Density-matrix bounds for GeH₃⁺ along its umbrella motion at Ge, (6e, 7o)

The model geometry is planar D3h, with these bond lengths in Å: each Ge–H 1.53. The three bonds of Ge make equal angles θ with a plane through it, and are tilted rigidly, at fixed azimuths, to θ = 0°, 10°, 15°, 20°, 25°, 30° and 40°. At each point H is the Coulomb Hamiltonian of 6 electrons in the 7 natural orbitals of a ¹A′ CASSCF/def2-SVP solution, with 14 inner orbitals (10 a′, 4 a″) kept full. This finite model is defined by its integrals in double precision, and its lower bounds say nothing about the continuum.

Orbitals at 10° (Cs labels; main atomic weights; outer means beyond the valence shells):
1 (a′): σ(Ge–H); Ge 4s 60%, H2/H3 1s 25%
2 (a′): σ(Ge–H1); Ge 4p 45%, H1 1s 34%
3 (a″): σ(Ge–H2, Ge–H3); H2/H3 1s 53%, Ge 4p 45%
4 (a′): σ*(Ge–H); Ge 4s 39%, H2/H3 1s 34%
5 (a″): σ*(Ge–H2, Ge–H3); Ge 4p 52%, H2/H3 1s 45%
6 (a′): σ*(Ge–H1); Ge 4p 52%, H1 1s 27%
7 (a′): outer Ge d

E(θ) is H's lowest singlet eigenvalue, in millihartree (mEh) from −2076.519 hartree. The correlation energy will mean its depth below the restricted Hartree–Fock solution of H that is reached from Φ, the closed-shell determinant of these orbitals with most weight in that state. How do the lower bounds hold up along this path, and do MP2 or coupled cluster fall below them?

Energy bounds are rounded outwards (lower ones down, upper ones up), and MP2, CCSD and CCSD(T) energies towards E. The bounds' gaps, and the percentages that follow, come from the printed numbers.

⟨H⟩ is linear in the one- and two-electron density matrices (the moments), so its minimum under conditions that every state obeys is a lower bound, here certified in interval arithmetic. The minimizing moments are called the optimum. With annihilators a, occupations n = a†a and their total N, ⟨B†B⟩ ≥ 0 for any linear combination B of monomials aa (D), a†a† (Q) or a†a (G). For aaa (T1) or a†aa (T2), the three-electron terms cancel in ⟨B†B + BB†⟩ ≥ 0. The moments are spin-invariant, and obey the sum rules ⟨X(N − 6)⟩ = ⟨XS_z⟩ = 0 for X = 1 or a†a.

Full CI gives the trial state Ψ (¹A′), which is numerically exact, so the gaps below are the lower bounds' own slack.
θ | natural occupations | weight of Φ | correlation energy | E ≤
0° | 1.98 1.97 1.97 0.04 0.02 0.02 0.00 | 0.96 | 52.7 | −63.304
10° | 1.98 1.97 1.96 0.04 0.02 0.02 0.00 | 0.96 | 54.4 | −54.959
15° | 1.98 1.96 1.96 0.04 0.02 0.02 0.00 | 0.95 | 56.4 | −44.496
20° | 1.98 1.96 1.96 0.05 0.03 0.02 0.01 | 0.95 | 59.4 | −29.758
25° | 1.97 1.95 1.95 0.06 0.03 0.03 0.01 | 0.94 | 63.3 | −10.575
30° | 1.97 1.95 1.95 0.06 0.03 0.03 0.01 | 0.93 | 68.3 | 13.383
40° | 1.96 1.93 1.92 0.10 0.04 0.04 0.01 | 0.91 | 81.7 | 77.601

Lower bounds, with each gap as a share of the correlation energy:
θ | DQ | DQG | DQG+T1 | DQG+T1+T2
0° | −130.2 (127%) | −72.30 (17%) | −65.174 (3.5%) | −63.394 (0.17%)
10° | −122.2 (124%) | −63.54 (16%) | −56.786 (3.4%) | −55.047 (0.16%)
15° | −112.8 (121%) | −52.65 (14%) | −46.296 (3.2%) | −44.582 (0.15%)
20° | −100.5 (119%) | −37.53 (13%) | −31.582 (3.1%) | −29.846 (0.15%)
25° | −86.6 (120%) | −18.21 (12%) | −12.548 (3.1%) | −10.670 (0.15%)
30° | −71.2 (124%) | 5.77 (11%) | 11.14 (3.3%) | 13.273 (0.16%)
40° | −40.8 (145%) | 69.29 (10%) | 74.41 (3.9%) | 77.419 (0.22%)
mean seconds | 0.08 | 0.1 | 0.3 | 1.9

Next is the DQG optimum, uncertified. An eigenvalue is the least value of a condition's mean square over B with coefficients of norm 1 (– if above −10⁻⁵).
θ | DQG gap | largest difference from Ψ's occupations | T1 eigenvalue | T2 eigenvalue | gap closed by T1
0° | 8.996 | 0.0079 | −0.010 | −0.013 | 79%
10° | 8.581 | 0.0074 | −0.0098 | −0.013 | 79%
15° | 8.154 | 0.0068 | −0.0094 | −0.012 | 78%
20° | 7.772 | 0.0060 | −0.0087 | −0.011 | 77%
25° | 7.635 | 0.0069 | −0.0080 | −0.011 | 74%
30° | 7.613 | 0.0081 | −0.0079 | −0.011 | 71%
40° | 8.311 | 0.023 | −0.0097 | −0.013 | 62%

At 0°, where the DQG gap is largest in mEh, Ψ has the leading weights |2220000⟩ 0.960, |2022000⟩ 0.0049, |1121010⟩ 0.0044 (digits are occupations of that point's natural orbitals, in order). The DQG optimum violates T2, for example on orbitals 1 [σ(Ge–H)], 4 [σ*(Ge–H)] and 5 [σ*(Ge–H2, Ge–H3)]. Take B₁ = a†₅↓a₄↑a₁↑ and B₂ = a†₄↓a₅↑a₁↑ (braces are anticommutators).
rounded mean of | Ψ | DQG
{B₁†, B₁} = n₁↑n₄↑(1−n₅↓) + (1−n₁↑)(1−n₄↑)n₅↓ = n₅↓ + n₁↑n₄↑ − n₁↑n₅↓ − n₄↑n₅↓ | 0.0126 | 0.0134
{B₂†, B₂} = n₁↑(1−n₄↓)n₅↑ + (1−n₁↑)n₄↓(1−n₅↑) | 0.0071 | 0.0005
{B₁†, B₂} = −[n₁↑ + (1−n₁↑)]a†₄↑a†₄↓a₅↓a₅↑ = −a†₄↑a†₄↓a₅↓a₅↑ | −0.0056 | −0.0054
In the last column the cross term's size exceeds the Cauchy–Schwarz limit √(0.0134×0.0005) = 0.0026. For B = B₁ + 2B₂, ⟨B†B + BB†⟩ = 0.0134 + 4×0.0005 − 4×0.0054 = −0.0062, against 0.0186 in Ψ. Alone, this 2×2 block gives E ≥ −72.25, closing 0.6% of the gap.

That optimum also violates T1, for example on orbitals 1 [σ(Ge–H)], 3 [σ(Ge–H2, Ge–H3)] and 5 [σ*(Ge–H2, Ge–H3)]. Take B₁ = a₃↓a₃↑a₁↑ and B₂ = a₅↓a₅↑a₁↑.
rounded mean of | Ψ | DQG
{B₁†, B₁} = n₁↑n₃↑n₃↓ + (1−n₁↑)(1−n₃↑)(1−n₃↓) = 1 − n₁↑ − n₃↑ − n₃↓ + n₁↑n₃↑ + n₁↑n₃↓ + n₃↑n₃↓ | 0.9725 | 0.9805
{B₂†, B₂} = n₁↑n₅↑n₅↓ + (1−n₁↑)(1−n₅↑)(1−n₅↓) | 0.0082 | 0.0017
{B₁†, B₂} = [n₁↑ + (1−n₁↑)]a†₃↑a†₃↓a₅↓a₅↑ = a†₃↑a†₃↓a₅↓a₅↑ | −0.0567 | −0.0583
In the last column the cross term's size exceeds the Cauchy–Schwarz limit √(0.9805×0.0017) = 0.0408. For B = B₁ + 12B₂, ⟨B†B + BB†⟩ = 0.9805 + 144×0.0017 − 24×0.0583 = −0.1739, against 0.7925 in Ψ. Alone, this 2×2 block gives E ≥ −72.26, closing 0.4% of the gap.

At 10°, Ψ has the leading weights |2220000⟩ 0.957, |2022000⟩ 0.0052, |1121010⟩ 0.0048. The DQG optimum violates T1, for example on orbitals 2 [σ(Ge–H1)], 3 [σ(Ge–H2, Ge–H3)], 4 [σ*(Ge–H)] and 5 [σ*(Ge–H2, Ge–H3)]. Take B₁ = a₃↑a₂↓a₂↑, B₂ = a₅↓a₅↑a₃↑ and B₃ = a₄↓a₄↑a₃↑.
rounded mean of | Ψ | DQG
{B₁†, B₁} = n₂↑n₂↓n₃↑ + (1−n₂↑)(1−n₂↓)(1−n₃↑) = 1 − n₂↑ − n₂↓ − n₃↑ + n₂↑n₂↓ + n₂↑n₃↑ + n₂↓n₃↑ | 0.9627 | 0.9718
{B₂†, B₂} = n₃↑n₅↑n₅↓ + (1−n₃↑)(1−n₅↑)(1−n₅↓) | 0.0088 | 0.0075
{B₃†, B₃} = n₃↑n₄↑n₄↓ + (1−n₃↑)(1−n₄↑)(1−n₄↓) | 0.0128 | 0.0062
{B₁†, B₂} = [n₃↑ + (1−n₃↑)]a†₂↑a†₂↓a₅↓a₅↑ = a†₂↑a†₂↓a₅↓a₅↑ | −0.0181 | −0.0020
{B₁†, B₃} = [n₃↑ + (1−n₃↑)]a†₂↑a†₂↓a₄↓a₄↑ = a†₂↑a†₂↓a₄↓a₄↑ | −0.0714 | −0.0804
{B₂†, B₃} = [n₃↑ + (1−n₃↑)]a†₅↑a†₅↓a₄↓a₄↑ = a†₅↑a†₅↓a₄↓a₄↑ | 0.0058 | 0.0059
For B = B₁ − 5B₂ + 9B₃, the last column gives ⟨B†B + BB†⟩ = 0.9718 + 25×0.0075 + 81×0.0062 + 10×0.0020 − 18×0.0804 − 90×0.0059 = −0.2967, against 0.5933 in Ψ. Alone, this 3×3 block gives E ≥ −63.43, closing 1.3% of the gap.

That optimum also violates T2, for example on orbitals 1 [σ(Ge–H)], 4 [σ*(Ge–H)] and 5 [σ*(Ge–H2, Ge–H3)]. Take B₁ = a†₅↓a₄↑a₁↑ and B₂ = a†₄↓a₅↑a₁↑.
rounded mean of | Ψ | DQG
{B₁†, B₁} = n₁↑n₄↑(1−n₅↓) + (1−n₁↑)(1−n₄↑)n₅↓ = n₅↓ + n₁↑n₄↑ − n₁↑n₅↓ − n₄↑n₅↓ | 0.0133 | 0.0144
{B₂†, B₂} = n₁↑(1−n₄↓)n₅↑ + (1−n₁↑)n₄↓(1−n₅↑) | 0.0075 | 0.0010
{B₁†, B₂} = −[n₁↑ + (1−n₁↑)]a†₄↑a†₄↓a₅↓a₅↑ = −a†₄↑a†₄↓a₅↓a₅↑ | −0.0058 | −0.0059
In the last column the cross term's size exceeds the Cauchy–Schwarz limit √(0.0144×0.0010) = 0.0038. For B = B₁ + 2B₂, ⟨B†B + BB†⟩ = 0.0144 + 4×0.0010 − 4×0.0059 = −0.0052, against 0.0201 in Ψ. Alone, this 2×2 block gives E ≥ −63.51, closing 0.3% of the gap.

At 40°, Ψ has the leading weights |2220000⟩ 0.907, |2202000⟩ 0.014, |1211010⟩ 0.012. The DQG optimum violates T1, for example on orbitals 1 [σ(Ge–H)], 3 [σ(Ge–H1)], 4 [σ*(Ge–H)], 5 [σ*(Ge–H2, Ge–H3)] and 6 [σ*(Ge–H1)]. Take B₁ = a₆↑a₅↑a₃↓ and B₂ = a₅↑a₄↑a₁↓.
rounded mean of | Ψ | DQG
{B₁†, B₁} = n₃↓n₅↑n₆↑ + (1−n₃↓)(1−n₅↑)(1−n₆↑) = 1 − n₃↓ − n₅↑ − n₆↑ + n₃↓n₅↑ + n₃↓n₆↑ + n₅↑n₆↑ | 0.0226 | 0.0334
{B₂†, B₂} = n₁↓n₄↑n₅↑ + (1−n₁↓)(1−n₄↑)(1−n₅↑) | 0.0069 | 0.0005
{B₁†, B₂} = −[n₅↑ + (1−n₅↑)]a†₃↓a†₆↑a₄↑a₁↓ = −a†₃↓a†₆↑a₄↑a₁↓ | −0.0104 | −0.0133
In the last column the cross term's size exceeds the Cauchy–Schwarz limit √(0.0334×0.0005) = 0.0041. For B = B₁ + 2B₂, ⟨B†B + BB†⟩ = 0.0334 + 4×0.0005 − 4×0.0133 = −0.0178, against 0.0086 in Ψ. Alone, this 2×2 block, the better of two tried, gives E ≥ 69.48, closing 2.3% of the gap.

MP2, CCSD (iterated from the CISD amplitudes) and CCSD(T) are floating-point values for the same H, on the restricted Hartree–Fock solution that Φ relaxes to.
θ | HOMO–LUMO gap (hartree) | MP2 | CCSD | CCSD(T)
0° | 0.83 | −45.7 | −62.79 | −63.136
10° | 0.80 | −36.5 | −54.47 | −54.799
15° | 0.76 | −25.0 | −44.03 | −44.344
20° | 0.71 | −8.8 | −29.32 | −29.618
25° | 0.64 | 12.3 | −10.14 | −10.445
30° | 0.58 | 38.7 | 13.82 | 13.505
40° | 0.47 | 109.4 | 78.09 | 77.714
All the values shown lie above the upper bounds, and so above E.

One point's lower bound and another's upper bound enclose E(40°) − E(0°), which the trial energies put at 140.905.
conditions | at least | at most | width over that
DQG | 69.29 − (−63.304) = 132.594 | 77.601 − (−72.30) = 149.901 | 12%
DQG+T1 | 74.41 − (−63.304) = 137.714 | 77.601 − (−65.174) = 142.775 | 3.6%
DQG+T1+T2 | 77.419 − (−63.304) = 140.723 | 77.601 − (−63.394) = 140.995 | 0.19%
DQG+T1 proves that 0° is the lowest of these points in this orbital space, whereas DQG cannot rule out 10°.